Casimir bounds for spins 1 and 5/2 on a gyroelongated triangular cupola

Sites 1…7, 9, 11, 13, 14, 15 have spin s = 1; sites 8, 10, 12 have spin s = 5/2. H = Σ J Sᵢ·Sⱼ over 33 bonds:
J = 2 on the path 1–2–…–7, 1–6, 1–7, 1–13, 2–9, 2–13, 3–9, 3–14, 4–11, 4–14, 5–11, 5–15, 6–15, 13–14, 13–15, 14–15
J = 1 on 1–8, 2–8, 3–10, 4–10, 5–12, 6–12, 7–8, 7–12, 8–9, 9–10, 10–11, 11–12
Bound E₀, the lowest of its 1.1×10⁸ energies, by splitting H into solvable pieces.

Bounds, including those in the coupled state's steps, are rounded outwards (lower ones down, upper ones up). Gaps, the slack and its shares come from the printed numbers.

If H is a sum of pieces, E₀ is at least the sum of their lowest eigenvalues. S(A) sums the spins on the sites A, so S(A)² = Σ s(s+1) + 2Σ Sᵢ·Sⱼ. Two such spins of sizes a and b, coupled to c (written a ⊗ b → c), have S(A)·S(B) = [c(c+1) − a(a+1) − b(b+1)]/2. Images are under the 6 symmetries generated by (1 2)(3 6)(4 5)(7 9)(10 12)(14 15) and (1 3 5)(2 4 6)(7 9 11)(8 10 12)(13 14 15).

Minimizing each bond, E₀ ≥ −21×2×1×(1 + 1) − 12×1×(5/2 + 1) = −126. That would need S₁·S(2,6,7,8,13) = −4×2 − 3.5 = −11.5, below its minimum −7.5.

A star is a site with some of its neighbours. A linear program shares the couplings among stars:
  S₁·S(2,6,7,8,13) ≥ −1×(13/2 + 1) = −7.5 [6 images]
  S₇·S(1,6,8,12) ≥ −1×(7 + 1) = −8; likewise S₉·S(2,3,8,10) and S₁₁·S(4,5,10,12)
  S₁₃·S(1,2,14,15) ≥ −1×(4 + 1) = −5; likewise S₁₄·S(3,4,13,15) and S₁₅·S(5,6,13,14)
Pairs in several pieces get their full J: 2×1 = 2 on 1–2, 1–6, 1–7, 1–13, 13–14 (and pairs equivalent by symmetry). So E₀ ≥ −6×7.5 − 3×8 − 3×5 = −84. No weights do better: ⟨Sᵢ·Sⱼ⟩ = −1 on 1–2, 1–6, 1–13; −1.125 on 1–7; −3.375 on 1–8; −2.875 on 7–8; −1.5 on 13–14 (and images) obeys all such inequalities at this energy. But it makes S(1,2,8)² = 12.75 + 2×(−1 − 2×3.375) = −2.75, below its minimum 0.75.

Adding triangles:
  (1/3) S₁·S(6,8) ≥ −(1/3)×1×(7/2 + 1) = −3/2; likewise S₂·S(3,8), S₃·S(2,10), S₄·S(5,10), S₅·S(4,12) and S₆·S(1,12)
  S(1,2,13)² ≥ 0; likewise S(3,4,14)² and S(5,6,15)²
  (2/3) S(1,6,7)² ≥ 0; likewise S(2,3,9)² and S(4,5,11)²
  (1/3) S(1,7,8)² ≥ (1/3)×(1/2)×(3/2) = 1/4; likewise S(2,8,9)², S(3,9,10)², S(4,10,11)², S(5,11,12)² and S(6,7,12)²
  (1/3) S₇·S(8,12) ≥ −(1/3)×1×(5 + 1) = −2; likewise S₉·S(8,10) and S₁₁·S(10,12)
  S(13,14,15)² ≥ 0
Pairs in several pieces get their full J: 4/3 + 2×1/3 = 2 on 1–6; 4/3 + 2/3 = 2 on 1–7; 2/3 + 1/3 = 1 on 1–8, 7–8 (and pairs equivalent by symmetry). Subtract the squares' s(s+1) terms, 22×2 + 2×(35/4) = 123/2. So E₀ ≥ −6×3/2 + 6×1/4 − 3×2 − 123/2 = −75. Bicliques such as S(1,2)·S(8,13) gain nothing.

Any state's mean energy bounds E₀ from above. A collinear state with 3, 5, 6, 8, 10, 13 down frustrates 1–2, 1–7, 2–9, 3–10, 4–11, 4–14, 5–6, 7–12, 11–12, 14–15 and gives −9×2.5 − 14×2 + 7×2 + 3×2.5 = −29. In a coupled state Sᵢ acts as gᵢS(A) (projection theorem), with g = 1 at first. Joining A to B adds the energy K times the product S(A)·S(B), where K = Σ J gᵢgⱼ over the bonds between them:
  Align S(5,10,14) to 9/2: g = 2/9 for s = 1 and 5/9 for s = 5/2.
  Align S(6,8,11,13) to 11/2: g = 2/11 for s = 1 and 5/11 for s = 5/2.
  Align S(9,12,15) to 9/2: g = 2/9 for s = 1 and 5/9 for s = 5/2.
  S₄ with S(5,10,14), 1 ⊗ 9/2 → 7/2: product (15.75 − 2 − 24.75)/2 = −5.5, K = 2×2×(2/9) + 1×(5/9) = 13/9, energy −143/18; g scales by (2 − 5.5)/15.75 = −2/9 and 11/9.
  S₂ with S(4,5,10,14), 1 ⊗ 7/2 → 9/2: product (24.75 − 2 − 15.75)/2 = 3.5, K = 0, energy 0; g scales by (2 + 3.5)/24.75 = 2/9 and 7/9.
  S(2,4,5,10,14) with S₃, 9/2 ⊗ 1 → 7/2: product (15.75 − 24.75 − 2)/2 = −5.5, K = 2×(2/9) + 2×(−14/81) + 1×(385/729) + 2×(154/729) = 85/81, energy −935/162; g scales by (24.75 − 5.5)/15.75 = 11/9 and −2/9.
  S(2,3,4,5,10,14) with S₇, 7/2 ⊗ 1 → 9/2: product (24.75 − 15.75 − 2)/2 = 3.5, K = 0, energy 0; g scales by (15.75 + 3.5)/24.75 = 7/9 and 2/9.
  S(2,3,4,5,7,10,14) with S(6,8,11,13), 9/2 ⊗ 11/2 → 5: product (30 − 24.75 − 35.75)/2 = −15.25, K > 0.605263, energy < −9.2302; g scales by (24.75 − 15.25)/30 = 19/60 and 41/60.
  S₁ with S(2…8,10,11,13,14), 1 ⊗ 5 → 4: product (20 − 2 − 30)/2 = −6, K = 2×(1463/21870) + 2×2×(41/330) + 2×(19/270) + 1×(41/132) > 1.08210, energy < −6.4926; g scales by (2 − 6)/20 = −1/5 and 6/5.
  S(1…8,10,11,13,14) with S(9,12,15), 4 ⊗ 9/2 → 1/2: product (0.75 − 20 − 24.75)/2 = −22, K > 0.587030, energy < −12.9146.
So E₀ ≤ −143/18 − 935/162 − 9.2302 − 6.4926 − 12.9146 < −42.353, with S = 1/2.

method | certified E₀ | relative gap to −48.057
33 bonds | ≥ −126.000 | 162%
+ 255 stars | ≥ −84.000 | 75%
+ 16 triangles | ≥ −75.000 | 56%
+ 18 bicliques | ≥ −75.000 | 56%
+ mixtures of S(A)², S(B)², S(A)·S(B) on pairs, ≤ 6 connected sites, stars or bicliques (0.3 s) | ≥ −56.751 | 18%
SDP, ⟨O†O⟩ ≥ 0 for O linear in the spins (22 moments, <0.1 s) | ≥ −70.025 | 46%
SDP, O quadratic (996 moments, 2 s) | ≥ −50.241 | 4.5%
collinear | ≤ −29.000 | 40%
coupled | ≤ −42.353 | 12%
matrix-product state (80 multiplets kept, S = 1/2, 5 s) | ≤ −48.057 | 0

Uncertified ⟨Sᵢ·Sⱼ⟩, averaged over images, in the matrix-product state (coupled state in brackets): 0.14 (−0.003) on 1–2, −1.17 (−1.06) on 1–6, −0.25 (−0.20) on 1–7, −2.12 (−2.01) on 1–8, −0.98 (−0.80) on 1–13, −1.73 (−1.42) on 7–8, −0.67 (−0.55) on 13–14. The last split's slack, −48.057 + 75 = 26.943, divides among its pieces by how far their means in that state (from unrounded correlations) exceed their minima:
piece | mean | minimum | share with images
(1/3) S(1,7,8)² | 1.52 | 0.25 | 28%
S(1,2,13)² | 2.37 | 0 | 26%
(2/3) S(1,6,7)² | 1.77 | 0 | 20%
(1/3) S₇·S(8,12) | −1.15 | −2 | 9%
(1/3) S₁·S(6,8) | −1.10 | −1.5 | 9%
S(13,14,15)² | 2.0 | 0 | 7%
Rounding makes the shares total 99%.